Sums of squares for the gap of a 4-state chain with a matrix-product ground state

On an infinite chain with the states |0⟩, |1⟩, |2⟩, |3⟩, Ω has amplitudes ⋯A(s₁)A(s₂)⋯, where
A(0) = [[1,−2], [2,2]]
A(1) = [[1,−1], [0,−1]]
A(2) = [[2,2], [1,2]]
A(3) = [[1,1], [−1,0]]
In H = Σhᵢ, each h projects 2 adjacent sites on the kernel of their density matrix in Ω. Bound the bulk gap Δ.

All bounds are rounded outwards (lower ones down, upper ones up). The percentage width comes from the printed bounds, as does the percentage after “at least”, which is rounded down.

The entries of A(s₁)A(s₂) give the 2-site states that occur in Ω:
(1,1): −3|00⟩ + |01⟩ + 3|03⟩ − |10⟩ + |11⟩ + |12⟩ + 2|13⟩ + 6|20⟩ + 2|21⟩ + 6|22⟩ + 3|30⟩ + |31⟩ + 3|32⟩
(1,2): −6|00⟩ + |01⟩ − 2|02⟩ + |03⟩ − 4|10⟩ + |13⟩ − 4|21⟩ + 8|22⟩ + 2|23⟩ − 2|31⟩ + 4|32⟩ + |33⟩
(2,1): 6|00⟩ + 2|01⟩ + 6|02⟩ − 2|10⟩ − |12⟩ + |13⟩ + 5|20⟩ + |21⟩ + 4|22⟩ − |23⟩ − |30⟩ − |31⟩ − 2|32⟩ − |33⟩
(2,2): −4|01⟩ + 8|02⟩ + 2|03⟩ − 2|10⟩ + |11⟩ − 2|12⟩ + 2|20⟩ − 3|21⟩ + 6|22⟩ + |23⟩ + 2|30⟩ + |31⟩ − 2|32⟩ − |33⟩
They span 4 of 16 dimensions. Products of length 1 span all 2×2 matrices and 2 sites have exactly 4 zero-energy states. So on any longer stretch those differ only by their end indices, and Ω is the infinite chain's only one. The range of h is the orthogonal complement, spanned by these vectors:
|00⟩ − |01⟩ − |02⟩ + |03⟩ − |10⟩
|12⟩ + |13⟩ + |23⟩ − |32⟩ + |33⟩
|00⟩ + |03⟩ + |10⟩ − |21⟩ + |32⟩ + |33⟩
|01⟩ + |10⟩ − |12⟩ + |13⟩ − |21⟩ + |31⟩
|01⟩ + |02⟩ + |12⟩ − |20⟩ + |31⟩ + |32⟩ − |33⟩
|11⟩ + |12⟩ − |21⟩ − 2|23⟩
|01⟩ + |02⟩ + |11⟩ − |20⟩ − |23⟩ + |31⟩ + |32⟩ + |33⟩
|01⟩ + 2|03⟩ + |13⟩ − |20⟩ − |32⟩
|01⟩ + |10⟩ + 2|11⟩ − |21⟩ − |33⟩
|01⟩ + |10⟩ − |20⟩ + |22⟩ − |23⟩ + |30⟩ − |32⟩ + |33⟩
|03⟩ − |10⟩ − |11⟩ − |12⟩ + |13⟩ − |22⟩ + |30⟩ − |31⟩
2|01⟩ + |03⟩ + |10⟩ − |13⟩ − |21⟩ + |23⟩ + |30⟩ − |32⟩

The transfer map E(X) = ΣA(s)XA(s)ᵀ is [[7,2,2,10], [3,5,−3,1], [3,−3,5,1], [6,6,6,9]] on X₁₁,X₁₂,X₂₁,X₂₂. From (x − 8)(x − 18)(x² + 11) = 0 its top eigenvalue is λ = 18, with left eigenvector L = [[66,39], [39,82]] and right R = [[4,1], [1,4]]. The next in modulus is 8, so the correlation length is 1.23.

One site has density matrix [[3556,47,2892,−448], [47,958,−1245,−230], [2892,−1245,6948,1023], [−448,−230,1023,598]]/12060. A single mode Σₓe^(ikx)(Oₓ − ⟨O⟩)Ω is orthogonal to Ω, so Δ is at most its energy f/S, where f and S are the Fourier sums over all x of ⟨O₀†HOₓ⟩ and of the connected Cₓ = ⟨O₀†Oₓ⟩. Cₓ and S come from unrounded values. The 9 best distinct bounds from the |s⟩⟨t|, with k the best multiple of π/2 or π/3 for each O:
O | ⟨O⟩ | C₀, C₁, C₂ | f | k | S | Δ ≤
|0⟩⟨0| | 0.295 | 0.208, −0.00568, 0.00768 | 0.2703 − 0.01083 cos k | π | 0.2338 | 1.21
|0⟩⟨1| | 0.00390 | 0.0794, 0.00569, −0.00128 | 0.0679 − 0.00168 cos k | 0 | 0.0918 | 0.722
|0⟩⟨2| | 0.240 | 0.519, 0.0578, 0.0276 | 0.383 − 0.0806 cos k | 0 | 0.753 | 0.402
|0⟩⟨3| | −0.0371 | 0.0482, 0.0170, 0.00667 | 0.04294 + 0.006556 cos k | 0 | 0.1056 | 0.469
|1⟩⟨2| | −83/804 | 0.565, 0.00298, −0.000537 | 0.819 − 0.121 cos k | 0 | 0.563 | 1.24
|2⟩⟨0| | 0.240 | 0.237, 0.0578, 0.0276 | 0.2561 + 0.04550 cos k | 0 | 0.4716 | 0.640
|2⟩⟨1| | −83/804 | 0.0688, 0.00298, −0.000537 | 0.06805 − 0.01003 cos k | π/3 | 0.07679 | 0.821
|2⟩⟨2| | 193/335 | 0.244, 0.0435, 0.00822 | 0.319 + 0.0895 cos k | 0 | 0.344 | 1.19
|2⟩⟨3| | 0.0848 | 0.0424, 0.00130, 0.00551 | 0.0463 − 0.00604 cos k | 0 | 0.0650 | 0.620
Optimizing a plane wave of one tensor B that replaces the A's on 1, 2, 3, 4 sites (12, 48, 192, 768 parameters, 2 s) gives Δ ≤ 0.1475, 0.1464, 0.1464, 0.1464 at k = 0.

Lower bounds. Let εₘ be the least nonzero level of m consecutive terms with open ends. Terms more than 1 apart commute, so their products are ≥ 0, and ‖h‖ ≤ 1. Squaring the block and adding its translates, as Knabe did, then gives Δ ≥ (mεₘ − 1)/(m − 1), which no length below makes positive. More flexibly, a semidefinite program makes Σᵢⱼhᵢhⱼ/(m − |i − j|) − γΣhᵢ/m + Y⊗1 − 1⊗Y ≥ 0 on the block, where Y acts on the excited states of m − 1 terms, within each class of strings that they connect. Over all translates Y cancels and only distant products are missing, so H² ≥ γH and Δ ≥ γ.
m | largest matrix | εₘ ≥ | unknowns in Y | γ | seconds
2 | 64 | 0.3515 | 78 | 0.114 | 0.04
3 | 256 | 0.2628 | 1830 | 0.1451 | 4

What mattered at m = 3. Each version of that inequality is limited by a worst block state (uncertified), whose products at distance 0, 1, … add up to about the best γ, in units of its energy. With Y = 0 it has 26, 50, 24% of its energy on successive terms, whereas Y forces equal shares.
version | products by distance | γ
Y = 0 | 1.000, −1.107, 0.005 | none
no products beyond distance 1 | 1.000, −0.872 | 0.128
full | 1.000, −0.862, 0.007 | 0.1451

So 0.1451 ≤ Δ ≤ 0.1464, a width of 0.89% of the upper bound. The level ε₃ exceeds Δ by at least 79%. A ring of 7 sites has gap 0.146 (uncertified).